Smearing bounds for an electron gas in three bands

Point charges Z fill space on a rigid background of charge density −3/(4πr_s³), with Coulomb forces, in Hartree units. We bound the ground-state energy per particle, ε, at r_s = 0.2, 1, 6 and 30.

Species | Fixed share | Z | Principal masses | Statistics
A | 0.7 | 1 | 1 | Fermi, two flavours
B | 0.2 | 1 | 5 | Fermi, twelve flavours
C | 0.1 | 1 | 8, 8, 16 | Fermi, four flavours

Bounds are rounded outwards (lower ones down, upper ones up) unless marked "about", and each species' trial energy is rounded up. Gaps come from the printed numbers.

Following Lieb and Narnhofer, smear each charge over a radius R, with a share Q(y) of it within yR. By Newton's theorem that lowers the repulsion, and with the self-energies Z²α/R added the electrostatic energy is positive. Here α = (1 + ∫₀¹Q²/y² dy)/2. The background costs ZβR²/(2r_s³) more, with β = ∫₀¹y² dQ. The best R = r_s∛(Zα/β) bounds the potential energy by −cZ^(5/3)/r_s, where c = (3/2)∛(α²β).

(a) The density ∝ y(1 − y⁵) has Q = (9/5)y⁴ − (4/5)y⁹, so Q²/y² = (81/25)y⁶ − (72/25)y¹¹ + (16/25)y¹⁶. Then 2α = 1 + 81/175 − 6/25 + 16/425 = 150/119, and β = 6/5 − 36/55 = 6/11. So ∛(α/β) = 1.049 and c ≤ 0.9010.

(b) The density ∝ (1 + 2y³)(1 − y³) has Q = (6/5)y³ + (3/5)y⁶ − (4/5)y⁹, so Q²/y² = (36/25)y⁴ + (36/25)y⁷ − (39/25)y¹⁰ − (24/25)y¹³ + (16/25)y¹⁶. Then 2α = 1 + 36/125 + 9/50 − 39/275 − 12/175 + 16/425 = 423873/327250, and β = 18/25 + 9/20 − 36/55 = 567/1100. So ∛(α/β) = 1.079 and c ≤ 0.9003.

(c) The density ∝ y²(1 + 3y)(1 − y) has Q = (21/11)y⁵ + (35/11)y⁶ − (45/11)y⁷, so Q²/y² = (441/121)y⁸ + (1470/121)y⁹ − (665/121)y¹⁰ − (3150/121)y¹¹ + (2025/121)y¹². Then 2α = 1 + 49/121 + 147/121 − 665/1331 − 525/242 + 2025/1573 = 42847/34606, and β = 15/11 + 105/44 − 35/11 = 25/44. So ∛(α/β) = 1.029 and c ≤ 0.9025.

The uniform ball has α = β = 3/5 and c = 9/10, the best of these. Ideal Fermi seas, with the masses' geometric mean, bound the kinetic energy by (0.7 × 0.871114 + 0.2 × 0.0228889 + 0.1 × 0.0148784)/r_s² = 0.615845/r_s². From above, fermions take the best of a Fermi sea, a polarized one and a polarized determinant of Gaussians on a bcc lattice. The species are either mixed but independent, or apart in neutral domains, and the table has each one's energy per particle.

r_s | 0.2 | 1 | 6 | 30
ε ≥, (a) | 10.891 | −0.2852 | −0.1331 | −0.02935
ε ≥, (b) | 10.894 | −0.2845 | −0.1330 | −0.02933
ε ≥, (c) | 10.883 | −0.2867 | −0.1334 | −0.02940
ε ≥, uniform balls | 10.896 | −0.2842 | −0.1329 | −0.02932
A mixed | 19.744 (sea) | 0.4644 (sea) | −0.0470 (polarized) | −0.01888 (crystal)
B mixed | −0.165 (sea) | −0.2253 (crystal) | −0.0668 (crystal) | −0.01563 (crystal)
C mixed | −0.463 (sea) | −0.2631 (crystal) | −0.0588 (crystal) | −0.01292 (crystal)
ε ≤, mixed | 13.742 | 0.2538 | −0.0521 | −0.01763
A apart | 25.333 (sea) | 0.6468 (sea) | −0.0474 (polarized) | −0.02074 (crystal)
B apart | 0.413 (sea) | −0.2264 (polarized) | −0.1037 (crystal) | −0.02577 (crystal)
C apart | −0.072 (sea) | −0.4156 (crystal) | −0.1163 (crystal) | −0.02690 (crystal)
ε ≤, apart | 17.809 | 0.3660 | −0.0655 | −0.02236
best gap/(0.9/r_s) | 63% | 60% | 45% | 23%

With each species in its own neutral domain, the kinetic bound becomes about 0.793757/r_s², so ε ≥ 15.343 at r_s = 0.2. That exceeds the upper bound, so there they don't separate in that way.